The mixture A₃B₂C₂ in a two-dimensional trap, with Coulomb forces

Three bosons A of mass 3, two bosons B of mass 4 and two bosons C of mass 2 move in ℝ², each with p²/2m + ½mx² (ħ = ω = 1). A pair at distance r has V = 0.25/r for AA, V = 0.5/r for AB, V = 0.5/r for AC, V = 1/r for BB, V = 1/r for BC and V = 1/r for CC. E is the ground-state energy.

Bounds, including those on the pairs' levels, are rounded outwards (lower ones down, upper ones up). The gap and its percentage come from the printed numbers.

The total mass is 9 + 8 + 4 = 21. Post's identity makes H − 1 a sum of pair terms ½wp² + ½kr² + V, with k = mm′/21 and w = (m + m′)²/(21mm′). Bazley's projection certifies their levels.
pair | number | k | w | √(wk) | first order | level ≥
AA | 3 | 3/7 | 4/21 | 0.2857 | 0.2857 + 0.5427 | 0.6832
AB | 6 | 4/7 | 7/36 | 0.3333 | 0.3333 + 1.1603 | 1.0639
AC | 6 | 2/7 | 25/126 | 0.2381 | 0.2381 + 0.9708 | 0.8231
BB | 1 | 16/21 | 4/21 | 0.3810 | 0.3810 + 2.5066 | 1.6943
BC | 4 | 8/21 | 3/14 | 0.2857 | 0.2857 + 2.0467 | 1.3309
CC | 1 | 4/21 | 4/21 | 0.1905 | 0.1905 + 1.7725 | 1.0259
So E ≥ 1 + 3 × 0.6832 + 6 × 1.0639 + 6 × 0.8231 + 1.6943 + 4 × 1.3309 + 1.0259 = 22.4154.

The internal kinetic energy of A₃, B₂ and C₂ can be reshared, since any normalized mix of pᵢ − P/N, pⱼ − P′/N′ and two species' relative momentum is conjugate to r, with P and P′ their total momenta. A share s from N bosons of total mass M gives like pairs w = 4s/M, and n unlike pairs √w = Σ√(s(N − 1)²/Mn) + √((M + M′)²/21MM′n). A gives 0.41 (was 3/7) to AA, 0.39 (was 8/21) to AB and 0.2 (was 4/21) to AC; B gives 0.41 (was 3/7) to AB, 0.39 (was 8/21) to BB and 0.2 (was 4/21) to BC; C gives 0.41 (was 3/7) to AC, 0.39 (was 8/21) to BC and 0.2 (was 4/21) to CC (1.2 s to optimize).
pair | w, rounded down | √(wk) | first order | level ≥
AA | 0.41 × 4/9 ≥ 0.18222 | 0.2795 | 0.2795 + 0.5487 | 0.6784
AB | [√(0.39 × 2/27) + √(0.41 × 1/48) + √(289/9072)]² ≥ 0.19436 | 0.3333 | 0.3333 + 1.1605 | 1.0638
AC | [√(0.2 × 2/27) + √(0.41 × 1/24) + √(169/4536)]² ≥ 0.19841 | 0.2381 | 0.2381 + 0.9708 | 0.8231
BB | 0.39 × 1/2 ≥ 0.19500 | 0.3854 | 0.3854 + 2.4920 | 1.6981
BC | [√(0.2 × 1/32) + √(0.39 × 1/16) + √(3/56)]² ≥ 0.21775 | 0.2880 | 0.2880 + 2.0385 | 1.3328
CC | 0.2 × 1 ≥ 0.20000 | 0.1952 | 0.1952 + 1.7510 | 1.0299
Now E ≥ 1 + 3 × 0.6784 + 6 × 1.0638 + 6 × 0.8231 + 1.6981 + 4 × 1.3328 + 1.0299 = 22.4158.

From above take exp(−½Σar²), with a = 0.25 for AA, 0.23 for AB, 0.13 for AC, 0.15 for BB, 0.064 for BC and −0.013 for CC. A pair has ⟨r²⟩ = R and ⟨1/r⟩ = √(π/R), where R is its resistance in a network of conductances a. Modes within A have stiffness 3 × 0.25 + 2 × 0.23 + 2 × 0.13 = 1.47, within B have stiffness 3 × 0.23 + 2 × 0.15 + 2 × 0.064 = 1.118 and within C have stiffness 3 × 0.13 + 2 × 0.064 − 2 × 0.013 = 0.492. Energies are rounded up.
pair | R | (1/2)a(1/m + 1/m′) | (1/2)kR | ⟨V⟩ | all such pairs
AA | 2/1.47 ≈ 1.3605 | 0.0834 | 0.2916 | 0.3799 | 2.2647
AB | (2/3)/1.47 + (1/2)/1.118 + 1/1.5727 ≈ 1.5366 | 0.0671 | 0.4391 | 0.7150 | 7.3272
AC | (2/3)/1.47 + (1/2)/0.492 + 1/0.9959 ≈ 2.474 | 0.0542 | 0.3535 | 0.5635 | 5.8272
BB | 2/1.118 ≈ 1.78891 | 0.0375 | 0.6815 | 1.3252 | 2.0442
BC | (1/2)/1.118 + (1/2)/0.492 + 1/0.7543 ≈ 2.7892 | 0.0240 | 0.5313 | 1.0613 | 6.4664
CC | 2/0.492 ≈ 4.065 | −0.0065 | 0.3872 | 0.8792 | 1.2599
With the centre of mass, E ≤ 26.1896.

So 22.4158 ≤ E ≤ 26.1896. The gap 3.7738 is 25% of the trial state's Σ|⟨V⟩| = 15.3, and resharing gained little. Gaussians of the unrounded widths overshoot the reshared levels by totals of 0.1802 for AA, 0.9213 for AB, 0.8040 for AC, 0.3631 for BB, 1.1953 for BC and 0.2611 for CC, leaving 0.0488 for the trial state's extra kinetic energy and rounding.

Scaling every V gives:
V for AB | A's share to AB | Post | reshared | upper
0.1/r | 0.36 | 11.432 | 11.433 | 11.846
2/r | 0.39 | 47.394 | 47.395 | 61.938